Exactly solvable pieces for the spin-2 Heisenberg model on the pyrochlore lattice

Spins 2 sit on the infinite pyrochlore lattice (corner-sharing tetrahedra). Its 3D cell has four sites (A1 to A4), and A2(0,0,−1) is A2 shifted by (0,0,−1) cells. Each cell's twelve bonds are equivalent, with J = 1: A1–A2, A1–A2(0,0,−1), A1–A3, A1–A3(1,0,0), A1–A4, A1–A4(0,1,0), A2–A3, A2–A3(1,0,1), A2–A4, A2–A4(0,1,1), A3–A4, A3–A4(−1,1,0).
H = Σ J Sᵢ·Sⱼ counts each bond once, with ħ = 1. Bound the ground-state energy per site, e.

Decimal bounds are rounded outwards (lower ones down, upper ones up). Gaps and percentages come from the printed numbers.

Let c be the mean of ⟨S·S⟩ over the bonds. There are 3 bonds per site, so e = 3c. An operator inequality on a small piece, averaged over its symmetry copies, constrains c in any state. Minimizing e under such constraints gives a lower bound. A piece's sites are numbered as listed, and a sum of spins shares its letter with its quantum number.

Single bonds allow −6 ≤ c ≤ 4, so e ≥ −18, with the optimum c = −6.

Stars.
(a) On the six-arm star {A1, A2, A3, A4, A2(0,0,−1), A3(1,0,0), A4(0,1,0)}, K = S₂+…+S₇ and T = S₁+K give S₁·K = (1/2)T(T+1) − (1/2)K(K+1) − 3, with minimum −26 at (K, T) = (12, 10) (next −24 at (11, 9), then −22 at (10, 8)). Its six bonds give 6c ≥ −26, which the last optimum's −36 violates.
By (a), e = (1/2)(6c) ≥ −13, now at c = −13/3.

Simplices.
(b) On the tetrahedron {A1, A2, A3, A4}, T = S₁+S₂+S₃+S₄ gives S₁·S₂ + S₁·S₃ + S₁·S₄ + S₂·S₃ + S₂·S₄ + S₃·S₄ = (1/2)T(T+1) − 12, with minimum −12 at T = 0 (next −11 at 1, then −9 at 2). Its six bonds give 6c ≥ −12, which the last optimum's −26 violates.
By (b), e = (1/2)(6c) ≥ −6, now at c = −2.

Complete multipartite pieces.
(c) On the square {A1, A2, A3, A4} (opposite corners first), K = S₁+S₂, L = S₃+S₄ and T = K+L give K·L = (1/2)T(T+1) − (1/2)L(L+1) − (1/2)K(K+1), with minimum −20 at (K, L, T) = (4, 4, 0) (next −19 at (4, 4, 1)). Its four bonds give 4c ≥ −20, which the last optimum's −8 satisfies.
They gain nothing, as c = −2 still satisfies the one inequality kept for these pieces.

Pieces with weighted inner bonds.
(d) On the 7-site piece {A1, A2, A3, A4, A2(0,0,−1), A3(1,0,0), A4(0,1,0)}, K = S₂+S₃+S₄, L = S₅+S₆+S₇, M = K+L and T = S₁+M give 3S₁·M + 2(S₅·S₆ + S₅·S₇ + S₆·S₇) + 2(S₂·S₃ + S₂·S₄ + S₃·S₄) = (3/2)T(T+1) − (3/2)M(M+1) + L(L+1) + K(K+1) − 45, with minimum −54 at (K, L, M, T) = (2, 2, 4, 2), (2, 3, 5, 3) and (3, 3, 6, 4) (next −52), up to swapping like groups of sites. Its twelve bonds, counted with their weights, give 30c ≥ −54, which the last optimum's −60 violates.
By (d), e = (1/10)(30c) ≥ −27/5, now at c = −9/5.

Trial states give upper bounds.
Put A3 and A4 down and A1 and A2 up in every cell. Then 8 of 12 bonds are antiparallel, so c = −4/3 and e ≤ −4.
On each antiparallel bond, with i up and j down, now apply exp(−2iθ SˣᵢSʸⱼ), and write s = sin θ, u = cos θ. These gates commute, and a partner of spin S shortens a site's mean spin by u^(2S). Summing 2S over a site's partners gives m = 16. With g = uᵐ⁻¹, a gated bond's ⟨S·S⟩ is multiplied by gᵢgⱼ + s(gᵢ + gⱼ), and any other's by u^(2S) for each partner that its ends don't share:
  c = (4/3)u¹⁶ − (8/3)u³⁰ − (16/3)su¹⁵
At s = 0.09, c ≈ −1.56266 and e ≤ −4.6879.

Each row keeps the pieces above it, except in the last column. Gaps run from the exact fractions above to the −4.6879 of the gated state, relative to its magnitude.
pieces added | inequalities kept for these pieces (the strongest for each left side) | e ≥ | gap | e ≥ from these and single bonds
single bonds | 2 | −18.0000 | 284% | −18.0000
stars | 1 | −13.0000 | 177% | −13.0000
simplices | 1 | −6.0000 | 28% | −6.0000
complete multipartite pieces | 1 | −6.0000 | 28% | −15.0000
pieces with weighted inner bonds | 2 | −5.4000 | 15% | −5.4000
The last column also rests on:
  for complete multipartite pieces, e = (3/4)(4c) ≥ −15
Of the inequalities kept in all rows together, one isn't printed above, as no bound in the table needs it.

So −5.4000 ≤ e ≤ −4.6879.